The spin of four strongly repelling electrons on an eight-dot piece of the triangular lattice

The dots, with one orbital each, lie on a triangular grid:

 1   2   3
   4       5   6
     7   8

The nine nearest-neighbour bonds are 1–2–3, 5–6, 7–8, 1–4, 2–4, 3–5, 4–7 and 5–8. The Hamiltonian is H = −t Σ hᵢⱼ + U Σ nᵢ↑nᵢ↓, where hᵢⱼ = Σσ (c†ᵢσ cⱼσ + h.c.) hops along a bond. Here t = −1, so energies are in units of |t|.

This finite Hubbard model holds four electrons, and E(S) is its lowest energy with total spin S. Which spin does the ground state have at large U, and from which U on can that be proved?

Each U that suffices for the proof is rounded up, as are bounds marked ≤, and any U up to which a trial state wins is rounded down. Ratios and percentages come from the printed numbers.

The one-electron levels are −2.1012, −1.4435, −1.2019, −0.5174, 0.1256, 1.0482, 1.6519 and 2.4384. The fully polarized state fills the lowest four, for an energy of −5.2640 at any U. Let T be the hopping, P project on states with no doubly occupied dot, and Q = 1 − P. At U = ∞ only PTP is left.

S | multiplets in P | in Q | lowest of T | lowest of PTP
0 | 140 | 196 | −7.0894 | −5.20282
1 | 210 | 168 | −6.8478 | −5.24387
2 | 70 | 0 | −5.2640 | −5.26402

The quintet wins at U = ∞, and since that state feels no repulsion, its energy E* ≈ −5.26402 is an upper bound at every U. For another spin, let γ be the height of PTP above E*, and κ the depth of T below E*, so that Q(H − E*)Q ≥ U − κ. With B = QTP, the Schur complement shows that this spin lies above E* once U > κ + ‖B(PTP − E*)⁻¹B†‖, and more crudely once U > κ + ‖B‖²/γ. For S = 1 the crude value is about 1.5838 + 11.06/0.02015. Keeping all of QHQ gives the exact U at which the spin passes E*. Each value is rounded up and verified (0.2 s in all), and covers every larger U.

S | κ | γ | ‖B‖² | U that suffices: crude | with the resolvent | with all of QHQ
0 | 1.8254 | 0.06120 | 18.38 | 303 | 53.8 | 49.4
1 | 1.5838 | 0.02015 | 11.06 | 551 | 151 | 147

So the ground state is a quintet for every U ≥ 147. The crude test asks for 3.7 times that, and the resolvent for 1.03 times. Trial states show where full polarization fails. Moving the top electron to the lowest orbital with its spin reversed gains 1.5838, and costs U times the double occupancy Σ⟨nᵢ↑⟩⟨nᵢ↓⟩ = 0.311×0.0002 + 0.570×0.128 + 0.304×0.167 + 0.500×0.110 + 0.487×0.251 + 0.207×0.057 + 0.330×0.123 + 0.291×0.164 ≈ 0.401. A Gutzwiller factor g on the doubly occupied amplitudes trades one for the other.

g | ⟨T⟩ − E* ≤ | double occupancy ≤ | beats E* for U <
1 | −1.5837 | 0.40105 | 3.94
0.7 | −1.4328 | 0.24704 | 5.79
0.5 | −1.1068 | 0.14339 | 7.71
0.3 | −0.5545 | 0.05684 | 9.75
0.2 | −0.1956 | 0.02609 | 7.49
0.1 | 0.2082 | 0.00666 | never

The best state with one reversed spin beats E* up to U = 146. The threshold for full polarization therefore lies between 146 and 147. The table's best Gutzwiller state gets to 7% of the latter. Uncertified values of E(S) − E*, for the spins that depend on U, are:

U | S = 0 | S = 1
5 | −0.554 | −0.552
10 | −0.260 | −0.292
20 | −0.095 | −0.137
50 | 0.001 | −0.041
100 | 0.031 | −0.010
200 | 0.046 | 0.006
500 | 0.055 | 0.014

Other electron numbers N < 8 go the same way. Near ties at U = ∞ are left undecided.

N | E* | other S | κ | γ | ‖B‖² | U with the resolvent | with all of QHQ
2 | −3.7014 (S = 0) | 1 | −0.1567 | 0.1567 | 0.00 | 0 | 0
3 | −4.8112 (S = 1/2) | 3/2 | −0.0646 | 0.0646 | 0.00 | 0 | 0
5 | −5.1777 (S = 3/2) | 1/2 | 3.1136 | 0.1032 | 18.72 | 57.8 | 52.8
5 | the same | 5/2 | −0.0393 | 0.0393 | 0.00 | 0 | 0
6 | −4.256 (S = 0, 1 or 2, within 0.01) | – | – | – | – | – | –
7 | −2.438 (S = 1/2, 3/2, 5/2 or 7/2, within 0.01) | – | – | – | – | – | –